Lowest level of a polyomino of 15 squares with free and attractive walls

· A B · ·
· C D · ·
E F G H I
J K L M ·
· N O · ·

In the union of these 15 unit squares, a particle has the energy ∫|∇ψ|² + ∮αψ², so that ∂ψ/∂n + αψ = 0 on the boundary. Here α = −0.5 along the bottom of J and the right of I; and α = 0 (free, or Neumann) on every other wall. Bound the lowest eigenvalue λ, in the continuum. Then bound the probabilities of some well-occupied squares.

Bounds, including those on probabilities, are rounded outwards (lower ones down, upper ones up). Gaps and the probabilities' ranges come from the printed bounds.

A constant ψ gives λ ≤ (−0.5×2)/15 = −1/15. Along a straight run of squares, the energy per unit probability is at least the lowest level of an interval with the same length and end coefficients.

direction | runs | length | α at the ends | level ≥
along x | AB, CD, NO | 2 | 0, 0 | 0
along x | EFGHI | 5 | −0.5, 0 | −0.2565
along x | JKLM | 4 | 0, 0 | 0
along y | ACFKN, BDGLO | 5 | 0, 0 | 0
along y | EJ | 2 | −0.5, 0 | −0.3599
along y | HM | 2 | 0, 0 | 0
along y | I | 1 | 0, 0 | 0

No square's two runs are cheaper than E's, so slicing gives λ ≥ −0.6164.

From above, try a piecewise bilinear ψ with these corner values:

 ·  4  4  4  ·  ·
 ·  4  4  4  ·  ·
 5  5  5  6 11 19
 5  5  5  7 10 19
 8  6  5  6  7  ·
 ·  5  5  5  ·  ·

Summed over A to O, ∫|∇ψ|² = (0 + 0 + 6 + 16 + 0 + 0 + 16 + 100 + 436 + 34 + 4 + 16 + 52 + 4 + 4)/6 = 344/3 and ∫ψ² = (576 + 576 + 732 + 820 + 900 + 900 + 1198 + 2650 + 8050 + 1312 + 994 + 1198 + 2050 + 994 + 994)/36 = 5986/9. The integral of ψ² is 1231/3 where α = −0.5. So λ ≤ −1629/11972 ≤ −0.1360.

Hersch's method gives each shared edge its own number p, and adds p∫ψ² over that edge to the energy on one side and −p∫ψ² on the other, which changes nothing in total. Each square then separates into intervals with these Robin coefficients at their ends (α at walls), and λ is at least the lowest square's level. The table gives each interval's two coefficients and its ground state, with rounded constants and coordinates measured within the square, and adds up the exact levels, each rounded down.

square | x ends: ground state | y ends: ground state | level ≥
A | (0, −0.016): cosh(0.127x) | (−0.139, 0): cosh(0.382(1−y)) | −0.0161 − 0.1457 = −0.1618
B | (0.016, 0): cos(0.126(1−x)) | (−0.168, 0): cosh(0.422(1−y)) | 0.0159 − 0.1779 = −0.1620
C | (0, −0.102): cosh(0.325x) | (−0.171, 0.139): cosh(0.237(1−y) + 0.67) | −0.1056 − 0.0564 = −0.1620
D | (0.102, 0): cos(0.314(1−x)) | (−0.353, 0.168): cosh(0.510(1−y) + 0.34) | 0.0986 − 0.2601 = −0.1615
E | (0, 0.07): cos(0.262x) | (−0.214, 0): cosh(0.480(1−y)) | 0.0683 − 0.2302 = −0.1619
F | (−0.07, −0.105): cosh(0.422x − 0.17) | (−0.132, 0.171): cos(0.127y + 0.80) | −0.1780 + 0.0162 = −0.1618
G | (0.105, −0.502): cosh(0.718x + 0.15) | (0.036, 0.353): cos(0.595y − 0.060) | −0.5158 + 0.3546 = −0.1612
H | (0.502, −0.659): cosh(0.717x + 0.87) | (0.4, 0): cos(0.593(1−y)) | −0.5139 + 0.3519 = −0.1620
I | (0.659, −0.5): sinh(0.402x + 0.71) | (0, 0): 1 | −0.1621
J | (0, 0.299): cos(0.521x) | (−0.5, 0.214): cosh(0.658(1−y) + 0.34) | 0.2714 − 0.4332 = −0.1618
K | (−0.299, −0.095): cosh(0.647(1−x) − 0.15) | (0.131, 0.132): cos(0.507y − 0.25) | −0.4192 + 0.2573 = −0.1619
L | (0.095, −0.331): cosh(0.538x + 0.18) | (0.176, −0.036): cos(0.357y − 0.46) | −0.2899 + 0.1276 = −0.1623
M | (0.331, 0): cos(0.545(1−x)) | (0, −0.4): cosh(0.678y) | 0.2975 − 0.4595 = −0.1620
N | (0, −0.025): cosh(0.159x) | (0, −0.131): cosh(0.370y) | −0.0253 − 0.1370 = −0.1623
O | (0.025, 0): cos(0.157(1−x)) | (0, −0.176): cosh(0.432y) | 0.0247 − 0.1869 = −0.1622

Hence λ ≥ −0.1623, set by L and N. Subdividing tightens this. Each row below uses the optimal p on its grid for the lower bound, and Rayleigh–Ritz with piecewise biquadratic functions for the upper one. Graded parts grow as 1:3:5:… from both ends.

parts per side | numbers p | functions | lower | upper | gap/(−upper) | time
1 | 20 | 81 | −0.1619 | −0.1512 | 7.1% | 10 ms
2 equal | 100 | 281 | −0.1572 | −0.1525 | 3.1% | 20 ms
4 graded | 440 | 1041 | −0.1546 | −0.1532 | 0.91% | 50 ms
8 graded | 1840 | 4001 | −0.15370 | −0.15335 | 0.23% | 0.2 s
16 graded | 7520 | 15681 | −0.153467 | −0.153378 | 0.058% | 0.9 s

Add a potential ±v where the ground state has probability P. As a trial state it gives λ(±v) ≤ λ ± vP, so with λ ≤ −0.153378, Hersch's lower bounds on λ(+v) and λ(−v) confine P.

place | v | λ(+v) ≥ | λ(−v) ≥ | proved range of P | best trial state
I | 0.02 | −0.146243 | −0.161270 | 35.6% to 39.5% | 37.5%
H | 0.05 | −0.147798 | −0.159431 | 11.1% to 12.2% | 11.6%
M | 0.05 | −0.149820 | −0.157368 | 7.1% to 8.0% | 7.6%
J | 0.05 | −0.150862 | −0.156486 | 5.0% to 6.3% | 5.6%